Frustrating spins 5/2 and 7/2 on a tetrahedron with a dangling site

Sites 1, 2, 3, 4 have spin s = 7/2; site 5 has spin s = 5/2. H = Σ J Sᵢ·Sⱼ over 7 bonds:
J = 2 on 1–3, 2–3, 3–4
J = 1 on 4–5
J = x on 1–2, 1–4, 2–4
As x rises from 0, bound the first point x* at which the ground state's total spin changes.

Bounds are rounded outwards (lower ones down, upper ones up), and the intercepts and slopes of the states' lines are rounded up. Percentages come from the printed bounds.

Write H = A + xB. For x ≤ 0, Lieb–Mattis applies to the sublattices {1,2,4} and {3,5}, of spins 3×7/2 = 21/2 and 7/2 + 5/2 = 6, so S = 9/2. Let E be the lowest energy with S = 9/2, and F that of the other 16 sectors. Certified diagonalization (<0.1 s) gives, at x = 0:
S | multiplets | energy ≥ | slope ⟨B⟩ ≤
1/2 | 69 | −62.807 | 0.643
3/2 | 132 | −69.698 | 8.065
5/2 | 183 | −76.615 | 16.491
7/2 | 216 | −83.551 | 25.917
9/2 | 231 | −90.500 | 36.346
11/2 | 228 | −88.263 | 35.999
13/2 | 211 | −85.441 | 35.770
15/2 | 184 | −81.930 | 35.758
The 9 sectors left out have energy ≥ −77.603.

Split B into solvable pieces, with S(…) summing spins:
  0.5 S(1,2,4)² ≥ 0.5×(1/2)×(3/2) = 0.375
Subtract the squares' s(s+1) terms, 1.5×15.75 = 23.625. So B ≥ 0.375 − 23.625 = −23.25. By Weyl, F ≥ −88.263 − 23.25x while E's state at x = 0 gives E ≤ −90.499 + 36.346x, so x* ≥ 2.236/59.596 ≥ 0.0375.

E and F are concave, so they lie above their chords and below their states' lines ⟨A⟩ + x⟨B⟩. The spin holds while one of E's lines is under F's chords, and has changed once one of F's lines is under E's chords. A coarse scan first finds the spin changed at x = 1, so start there.
x = 1: E ≥ −60.954 with line −67.637 + 6.684x, and F ≥ −62.355 (S = 1/2) with line −62.157 − 0.197x.
  −90.499 + 36.346x minus F's chord is −2.236 at 0 and 8.202 at 1, so x* ≥ 1×2.236/10.438 ≥ 0.21.
  −62.157 − 0.197x minus E's chord is 28.343 at 0 and −1.4 at 1, so x* ≤ 1×28.343/29.743 ≤ 0.96.
x = 0.5: E ≥ −72.556 with line −89.984 + 34.859x, and F ≥ −70.747 (S = 7/2) with line −83.24 + 24.988x.
  [0, 0.5] is safe: at worst, where two of E's lines meet at 0.515/1.487, −77.911 < −76.131.
  −89.984 + 34.859x minus F's chord is −1.8075 at 0.5 and 7.23 at 1, so x* ≥ 0.5 + 0.5×1.8075/9.0375 ≥ 0.60.
  −62.157 − 0.197x minus E's chord is 10.3005 at 0.5 and −1.4 at 1, so x* ≤ 0.5 + 0.5×10.3005/11.7005 ≤ 0.95.
x = 0.8: E ≥ −63.44 with line −79.688 + 20.311x, and F ≥ −63.931 (S = 5/2) with line −74.722 + 13.49x.
  −89.984 + 34.859x minus F's chord is −1.8075 at 0.5 and 1.8342 at 0.8, so x* ≥ 0.5 + 0.3×1.8075/3.6417 ≥ 0.64.
  −74.722 + 13.49x minus E's chord is 4.579 at 0.5 and −0.49 at 0.8, so x* ≤ 0.5 + 0.3×4.579/5.069 ≤ 0.78.
x = 0.7: E ≥ −65.959 with line −86.535 + 29.395x, and F ≥ −65.923 (S = 7/2) with line −81.778 + 22.653x.
  [0.5, 0.7] is safe: at worst, at 0.7, −65.958 < −65.923.
  −86.535 + 29.395x minus F's chord is −0.0355 at 0.7 and 0.912 at 0.8, so x* ≥ 0.7 + 0.1×0.0355/0.9475 ≥ 0.703.
  −81.778 + 22.653x minus E's chord is 0.0381 at 0.7 and −0.2156 at 0.8, so x* ≤ 0.7 + 0.1×0.0381/0.2537 ≤ 0.716.
x = 0.72: E ≥ −65.3848 with line −85.5274 + 27.9759x, and F ≥ −65.4743 (S = 7/2) with line −81.3926 + 22.1089x.
  −86.535 + 29.395x minus F's chord is −0.0355 at 0.7 and 0.1037 at 0.72, so x* ≥ 0.7 + 0.02×0.0355/0.1392 ≥ 0.7051.
  −81.778 + 22.653x minus E's chord is 0.0381 at 0.7 and −0.08304 at 0.72, so x* ≤ 0.7 + 0.02×0.0381/0.12114 ≤ 0.7063.

So 0.7051 ≤ x* ≤ 0.7063. The width is 0.17% of the lower end, and Weyl's bound reached 5.3% of that end. To first order in x, S = 7/2 would cross at (−83.551 + 90.5)/(36.346 − 25.917) ≈ 0.666. Classical spins start to cant near 0.667. Further diagonalization finds a ground state with S = 7/2 at x = 0.708; S = 1/2 at x = 1; S = 3/2 at x = 1.5; S = 5/2 at x = 2; S = 3/2 at x = 3; S = 1/2 at x = 5 and 10.